Ground-state bootstrap of two coupled Kerr oscillators with one-photon driving

Bosonic modes a and b have, with no cut-off on the number of quanta,
  H = a†²a² − a†a − (a† + a) + 2b†²b² − b†b − 3(b† + b) + a†b†ab.
Bound its lowest eigenvalue E₀ on both sides.

Bounds, including derived ones, are rounded outwards (lower ones down, upper ones up). Widths and growth factors come from the printed numbers, and keep two significant digits.

Means are taken in a ground state, averaged over complex conjugation, so they are real. The equations of motion are
  [a, H] = 2a†a² + b†ab − a − 1
  [b, H] = a†ab + 4b†b² − b − 3
Stationarity, ⟨[O, H]⟩ = 0, gives
  O = a: 2⟨a†a²⟩ + ⟨b†ab⟩ − ⟨a⟩ − 1 = 0
  O = b: ⟨a†ab⟩ + 4⟨b†b²⟩ − ⟨b⟩ − 3 = 0
  O = a²: 4⟨a†a³⟩ + 2⟨b†a²b⟩ − 2⟨a⟩ = 0
  O = a†b: −⟨a†b†a²⟩ + 3⟨b†²ab⟩ − 3⟨a⟩ + ⟨b⟩ = 0
  O = ab: 3⟨a†a²b⟩ + 5⟨b†ab²⟩ − ⟨ab⟩ − 3⟨a⟩ − ⟨b⟩ = 0
No operator lowers the ground energy, so ⟨O†[H, O]⟩ ≥ 0:
  O = a: −2⟨a†²a²⟩ − ⟨a†b†ab⟩ + ⟨a†a⟩ + ⟨a⟩ ≥ 0
  O = a†: 2⟨a†²a²⟩ + ⟨a†b†ab⟩ + 3⟨a†a⟩ + ⟨b†b⟩ − ⟨a⟩ − 1 ≥ 0
  O = b: −⟨a†b†ab⟩ − 4⟨b†²b²⟩ + ⟨b†b⟩ + 3⟨b⟩ ≥ 0
  O = b†: ⟨a†b†ab⟩ + 4⟨b†²b²⟩ + ⟨a†a⟩ + 7⟨b†b⟩ − 3⟨b⟩ − 1 ≥ 0
  O = a†a: ⟨a⟩ ≥ 0
  O = a†b: ⟨a†²b†a²b⟩ − 3⟨a†b†²ab²⟩ + 2⟨a†b†ab⟩ − 3⟨b†²b²⟩ + 3⟨a†ab⟩ − ⟨b†ab⟩ + 3⟨b⟩ ≥ 0

For a short certificate, H equals −7.3 + v†Gv, where the positive pivots of G's Gaussian elimination show that it is a sum of squares:
  v = (b†b, a†a, b, a, b†, a†, 1), G = [2, 0.5, 0.9068, 0.0845, −0.9068, −0.0845, −2.584; 0.5, 1, 0.1837, 0.3697, −0.1837, −0.3697, −1.38; 0.9068, 0.1837, 1.6068, −0.0435, 0, 0.0209, −2.668; 0.0845, 0.3697, −0.0435, 0.5625, −0.0209, 0, −0.8063; −0.9068, −0.1837, 0, −0.0209, 0.5612, 0.0435, 0.5748; −0.0845, −0.3697, 0.0209, 0, 0.0435, 0.1975, 0.176; −2.584, −1.38, −2.668, −0.8063, 0.5748, 0.176, 6.5413], pivots ≈ 2.0, 0.88, 1.2, 0.42, 0.0036, 0.0033, 0.043
So E₀ ≥ −7.3.

By themselves, squares O†O with O above degree 2 add nothing, since their leading terms can't cancel. They count in the rows that impose both ⟨O†O⟩ ≥ 0 and ⟨O†[H, O]⟩ ≥ 0. The table has the least and greatest ⟨H⟩ that the constraints allow, for all O up to a degree, from exactly checked semidefinite duals. The width between them is relative to 0.800, the best upper bound's gain over the best coherent state, whose energy is about −6.228.

constraints | free moments | lower | upper | width | seconds
squares only | 37 | −7.0300 | none | — | 0.05
both, degree 2 | 51 | −7.0299 | −6.692 | 0.42 | 0.1
both, degree 3 | 120 | −7.02830506 | −7.0283029 | 2.7×10⁻⁶ | 2
both, degree 4 | 228 | −7.028304696 | −7.028304695 | 1.3×10⁻⁹ | 31

A trial state with 30 oscillator states a mode gives E₀ ≤ −7.028304695. With constraints left out at degree 3, each bound's distance from the opposite end of the best interval, [−7.028304696, −7.028304695], grows by the factor in brackets:

restriction | lower | upper
O above degree 2 only annihilates | −7.02923 (×2500) | −7.0208 (×4200)
O above degree 2 has at most one creation operator | −7.02852 (×590) | −7.0259 (×1300)
no O above degree 2 mixes modes | −7.02915 (×2300) | −6.957 (×40000)
⟨O†[H, O]⟩ ≥ 0 only to degree 2, stationarity kept | −7.028317 (×34) | −7.0264 (×1100)
⟨O†O⟩ only to degree 2 | −7.02926 (×2600) | −7.0226 (×3200)

With ⟨H⟩ at most the trial state's energy, the constraints bound other means, beside uncertified values.

mean of | certified at degree 3 | an optimum with squares only
a†a | [0.82358, 0.82360] | 0.82
b†b | [1.06849, 1.06850] | 1.07
a†²a² | [0.30231, 0.30232] | 0.30
a† + a | [1.68367, 1.68368] | 1.68
a†² + a² | [0.91005, 0.91006] | 0.91
a†b + b†a | [1.72534, 1.72535] | 1.73
a†b† + ab | [1.50505, 1.50506] | 1.50
a†b†ab | [0.81081, 0.81082] | 0.81

The best coherent state, rounded to a = 0.8 and b = 0.9, gives E₀ ≤ −6.209. The ratio ⟨a†²a²⟩/⟨a†a⟩² is in [0.4456, 0.4458], so the number distribution is narrower than Poisson's. The variance of a + a† is in [0.7224, 0.7226], below the vacuum's 1. The covariance of a†a and b†b is negative, in [−0.06921, −0.06916].